One- and two-photon Jaynes–Cummings model: bounds on ⟨σz⟩

A doublet (σz = ±1, σ₊ = σ₋† = |↑⟩⟨↓|) couples to an untruncated oscillator a. In units of a's quantum,
H = a†a + 2.5σz + 0.2(a²σ₊ + a†²σ₋) + 0.8(aσ₊ + a†σ₋).
Enclose ⟨σz⟩ in the lowest of the states that H connects to |1,↓⟩ (one quantum).

Bounds are rounded outwards (lower ones down, upper ones up), and pivots are rounded down. Widths come from the printed numbers.

a²σ₊ annihilates |1,↓⟩, and aσ₊ and a†²σ₋ alternately generate |1,↓⟩, |0,↑⟩, |2,↓⟩, |1,↑⟩, |3,↓⟩, …. In this chain d(n) = ⟨n|H|n⟩ and β(n) = ⟨n−1|H|n⟩², counting sites from 0.
|j+1,↓⟩: d(2j) = (j+1) − 2.5 = j − 1.5, β(2j) = 0.04j(j+1).
|j,↑⟩: d(2j+1) = j + 2.5, β(2j+1) = 0.64(j+1).
Thus d = −1.5, 2.5, −0.5, 3.5, 0.5, 4.5, 1.5, 5.5, … and β = 0, 0.64, 0.08, 1.28, 0.24, 1.92, 0.48, 2.56, ….

The lowest state is a trial state for H + εσz, whose lowest level therefore obeys E(ε) ≤ E(0) + ε⟨σz⟩. So E(0) is needed from above, and E(±ε) from below. The state ψ = (100, −20, 6, −1) has Σψ² = 10437 and Σdψ² = −15000 + 1000 − 18 + 3.5 = −14014.5, and the links subtract 2(2000√0.64 + 120√0.08 + 6√1.28) ≥ 3281.4, so ⟨H⟩ ≤ (−14014.5 − 3281.4)/10437 ≤ −1.6571. Its own value of σz, (−10000 + 400 − 36 + 1)/10437 ≈ −0.923, is no bound.

For ε = 0.05, d(2j) = j − 1.55 and d(2j+1) = j + 2.55. For any weight q > 0, a link can lower the energy by at most qψ(n)² + (β/q)ψ(n−1)², by a completed square. So H ≥ diag R, with R(n) = d(n) − q(n) − β(n+1)/q(n+1) and q(0) = 0. The weights q(2j) = 0.4(j+1) and q(2j+1) = 0.8(j+1) give, for n ≥ 1,
R(2j) = j − 1.55 − 0.4(j+1) − 0.8 = 0.6j − 2.75,
R(2j+1) = j + 2.55 − 0.8(j+1) − 0.1(j+1) = 0.1j + 1.65.
Beyond site 3, R(n) ≥ R(4) = −1.55 ≥ x = −1.7038, so there the pivots of H − x, eliminated inwards by p(n) = d(n) − x − β(n+1)/p(n+1), are at least q(n). From q(4) = 1.2, rounding down:
p(3): 5.2538 − 0.24/1.2 → 5.0538
p(2): 1.1538 − 1.28/5.0538 → 0.9005
p(1): 4.2538 − 0.08/0.9005 → 4.1649
p(0): 0.1538 − 0.64/4.1649 → 0.0001
All are positive, so E(0.05) ≥ −1.7038.

For ε = −0.05, d(2j) = j − 1.45 and d(2j+1) = j + 2.45. The same q gives R(2j) = 0.6j − 2.65 and R(2j+1) = 0.1j + 1.55. Beyond site 3, R(n) ≥ R(4) = −1.45 ≥ x = −1.6113, and from q(4) = 1.2:
p(3): 5.0613 − 0.24/1.2 → 4.8613
p(2): 1.1613 − 1.28/4.8613 → 0.8979
p(1): 4.0613 − 0.08/0.8979 → 3.9722
p(0): 0.1613 − 0.64/3.9722 → 0.0001
So E(−0.05) ≥ −1.6113.

Hence ⟨σz⟩ ≥ (−1.7038 + 1.6571)/0.05 = −0.934 and ⟨σz⟩ ≤ (−1.6571 + 1.6113)/0.05 = −0.916. With more digits in the energies:
last site kept | ε | lower | upper | width/range of σz
1 | ±0.1 | −5.46 | 3.46 | 4.5
1 | ±0.01 | −45.6 | 43.6 | 45
1 | ±0.001 | −447 | 445 | 446
3 | ±0.1 | −0.9291 | −0.9215 | 0.0038
3 | ±0.01 | −0.9295 | −0.9214 | 0.0041
3 | ±0.001 | −0.962 | −0.889 | 0.037
7 | ±0.1 | −0.9288 | −0.9219 | 0.0035
7 | ±0.01 | −0.92582 | −0.92512 | 3.5e-4
7 | ±0.001 | −0.925507 | −0.925436 | 3.6e-5

The curvature −E″(0) ≈ 0.068 adds about 0.068|ε| to the width at small ε, while errors in the energies are divided by |ε|. From the row with last site 7 and ε = ±0.001, −0.925507 ≤ ⟨σz⟩ ≤ −0.925436.